A sum of squares for the Ising model in a tilted field on an infinite chain with third-neighbour bonds

Each site has a spin ½ with Pauli matrices X, Y, Z, and a string is a product of these. H is the sum of h over all shifts of the site numbers. Enclose the ground-state energy per site, e₀, for
  (a) h = −Z₁Z₂ − Z₁Z₄ − X₁ − Z₁
  (b) h = −4Z₁Z₂ − Z₁Z₄ − X₁ − 2Z₁
  (c) h = −4Z₁Z₂ − 2Z₁Z₄ − X₁ − Z₁
  (d) h = −Z₁Z₂ − 2Z₁Z₄ − X₁ − 2Z₁

Bounds are rounded outwards (lower ones down, upper ones up). Percentages come from the rounded numbers as printed.

(a) Giving each term its own lowest eigenvalue, e₀ ≥ −4. The aim is to write the energy as a constant plus squares A†A, whose means cannot be negative. H is unchanged by shifts. Average the ground state over them, and write ≃ between operators that then have equal means. In A†A, two strings with real coefficients leave a cross term only if they commute, and a relative factor i reverses that. Take
  A₁ = 4 − Z₁Z₄ − Z₃Z₄ − X₄ − 2Z₄
    A₁² = 23 − 8Z₁Z₄ − 8Z₃Z₄ − 8X₄ − 16Z₄ + 2Z₁Z₃ + 4Z₁ + 4Z₃ ≃ 23 − 8Z₁Z₄ − 8Z₁Z₂ − 8X₁ − 8Z₁ + 2Z₁Z₃
Let W = A₁², and compare it with the energy term by term:
operator | coefficient in W | in 8h
Z₁Z₂ | −8 | −8
Z₁Z₄ | −8 | −8
X₁ | −8 | −8
Z₁ | −8 | −8
Z₁Z₃ | 2 | 0
1 | 23 | 0
So 8h ≃ W − 23 − 2Z₁Z₃. As ⟨W⟩ ≥ 0 and no string's mean exceeds 1 in size, e₀ ≥ (−23 − 2)/8 = −25/8 = −3.125.

For an upper bound, start from the state with Z₁ = Z₂ = 1, repeated every two sites. With c = cos θ and s = sin θ, U = exp(iθG/2) has U†PU = cP + i·sPG if P anticommutes with G. Apply U, with all its repeats, in turn for
  G = Y₁, c₁ = 40/41, s₁ = −9/41
  G = Y₂, c₂ = 40/41, s₂ = −9/41
Only products of the fixed strings have nonzero means in the starting state, so ⟨Z₁Z₂⟩ = ⟨Z₁Z₄⟩ = ⟨Z₂Z₃⟩ = ⟨Z₂Z₅⟩ = c₁c₂ = 1600/1681, ⟨X₁⟩ = −s₁ = 9/41, ⟨Z₁⟩ = c₁ = 40/41, ⟨X₂⟩ = −s₂ = 9/41, ⟨Z₂⟩ = c₂ = 40/41. The terms of h and of its shift by 1 give e₀ ≤ [−1600/1681 − 1600/1681 − 9/41 − 40/41 − 1600/1681 − 1600/1681 − 9/41 − 40/41]/2 = −5209/1681 ≤ −3.0987.

Hence −3.125 ≤ e₀ ≤ −3.0987, a gap of 0.85% of the trial energy's depth below the spectrum's mean (at 0). A ring of 12 sites gives −3.100 (uncertified).

(b) Term by term, e₀ ≥ −8. Average as before. Take
  A₁ = 9Z₂Z₃ − 4Z₃ − iY₂Z₃ − 4Z₁Z₃ − Z₃Z₅
    A₁†A₁ = 115 − 72Z₂ − 18X₂ − 72Z₁Z₂ − 18Z₂Z₅ + 32Z₁ + 8Z₅ + 8Z₁Z₅ ≃ 115 − 32Z₁ − 18X₁ − 72Z₁Z₂ − 18Z₁Z₄ + 8Z₁Z₅
Let W = A₁†A₁:
operator | in W | in 18h
Z₁Z₂ | −72 | −72
Z₁Z₄ | −18 | −18
X₁ | −18 | −18
Z₁ | −32 | −36
Z₁Z₅ | 8 | 0
1 | 115 | 0
So 18h ≃ W − 115 − 4Z₁ − 8Z₁Z₅. Thus e₀ ≥ (−115 − 4 − 8)/18 = −127/18 ≥ −7.0556.

For an upper bound, take the state with Z₁ = Z₂ = 1, repeated every two sites. Only products of the fixed strings have nonzero means, so ⟨Z₁Z₂⟩ = ⟨Z₁Z₄⟩ = ⟨Z₂Z₃⟩ = ⟨Z₂Z₅⟩ = 1, ⟨X₁⟩ = ⟨X₂⟩ = 0. The terms of h and of its shift by 1 give e₀ ≤ [−4 − 1 − 2 − 4 − 1 − 2]/2 = −7.

Hence −7.0556 ≤ e₀ ≤ −7, a gap of 0.79% of the trial energy's depth below the spectrum's mean (at 0). A ring of 12 sites gives −7.042.

(c) Term by term, e₀ ≥ −8. Average as before. Take
  A₁ = 2 − 6Z₁Z₄ + iZ₁Y₄ + 4Z₁Z₅
    A₁†A₁ = 57 − 24Z₁Z₄ + 16Z₁Z₅ − 12X₄ − 48Z₄Z₅ ≃ 57 − 24Z₁Z₄ + 16Z₁Z₅ − 12X₁ − 48Z₁Z₂
Let W = A₁†A₁:
operator | in W | in 12h
Z₁Z₂ | −48 | −48
Z₁Z₄ | −24 | −24
X₁ | −12 | −12
Z₁ | 0 | −12
Z₁Z₅ | 16 | 0
1 | 57 | 0
So 12h ≃ W − 57 − 12Z₁ − 16Z₁Z₅. Thus e₀ ≥ (−57 − 12 − 16)/12 = −85/12 ≥ −7.0834.

For an upper bound, take the uniform mixture with Z₁ = Z₁Z₂ = 1, repeated every two sites. Then ⟨Z₁Z₄⟩ = ⟨Z₂Z₃⟩ = ⟨Z₂Z₅⟩ = ⟨Z₂⟩ = 1, ⟨X₁⟩ = ⟨X₂⟩ = 0. The terms of h and of its shift by 1 give e₀ ≤ [−4 − 2 − 1 − 4 − 2 − 1]/2 = −7.

Hence −7.0834 ≤ e₀ ≤ −7, a gap of 1.2% of the trial energy's depth below the spectrum's mean (at 0). A ring of 12 sites gives −7.038.

(d) Term by term, e₀ ≥ −6. Average as before. Take
  A₁ = 6 − Z₁Z₂ − 2Z₁Z₄ − X₁ − 3Z₁
    A₁² = 51 − 12Z₁Z₂ − 24Z₁Z₄ − 12X₁ − 36Z₁ + 4Z₂Z₄ + 6Z₂ + 12Z₄ ≃ 51 − 12Z₁Z₂ − 24Z₁Z₄ − 12X₁ − 18Z₁ + 4Z₁Z₃
Let W = A₁²:
operator | in W | in 12h
Z₁Z₂ | −12 | −12
Z₁Z₄ | −24 | −24
X₁ | −12 | −12
Z₁ | −18 | −24
Z₁Z₃ | 4 | 0
1 | 51 | 0
So 12h ≃ W − 51 − 6Z₁ − 4Z₁Z₃. Thus e₀ ≥ (−51 − 6 − 4)/12 = −61/12 ≥ −5.0834.

For an upper bound, take the state with Z₁ = Z₂ = 1, repeated every two sites. Then ⟨Z₁Z₂⟩ = ⟨Z₁Z₄⟩ = ⟨Z₂Z₃⟩ = ⟨Z₂Z₅⟩ = 1, ⟨X₁⟩ = ⟨X₂⟩ = 0. The terms of h and of its shift by 1 give e₀ ≤ [−1 − 2 − 2 − 1 − 2 − 2]/2 = −5.

Hence −5.0834 ≤ e₀ ≤ −5, a gap of 1.7% of the trial energy's depth below the spectrum's mean (at 0). A ring of 12 sites gives −5.062.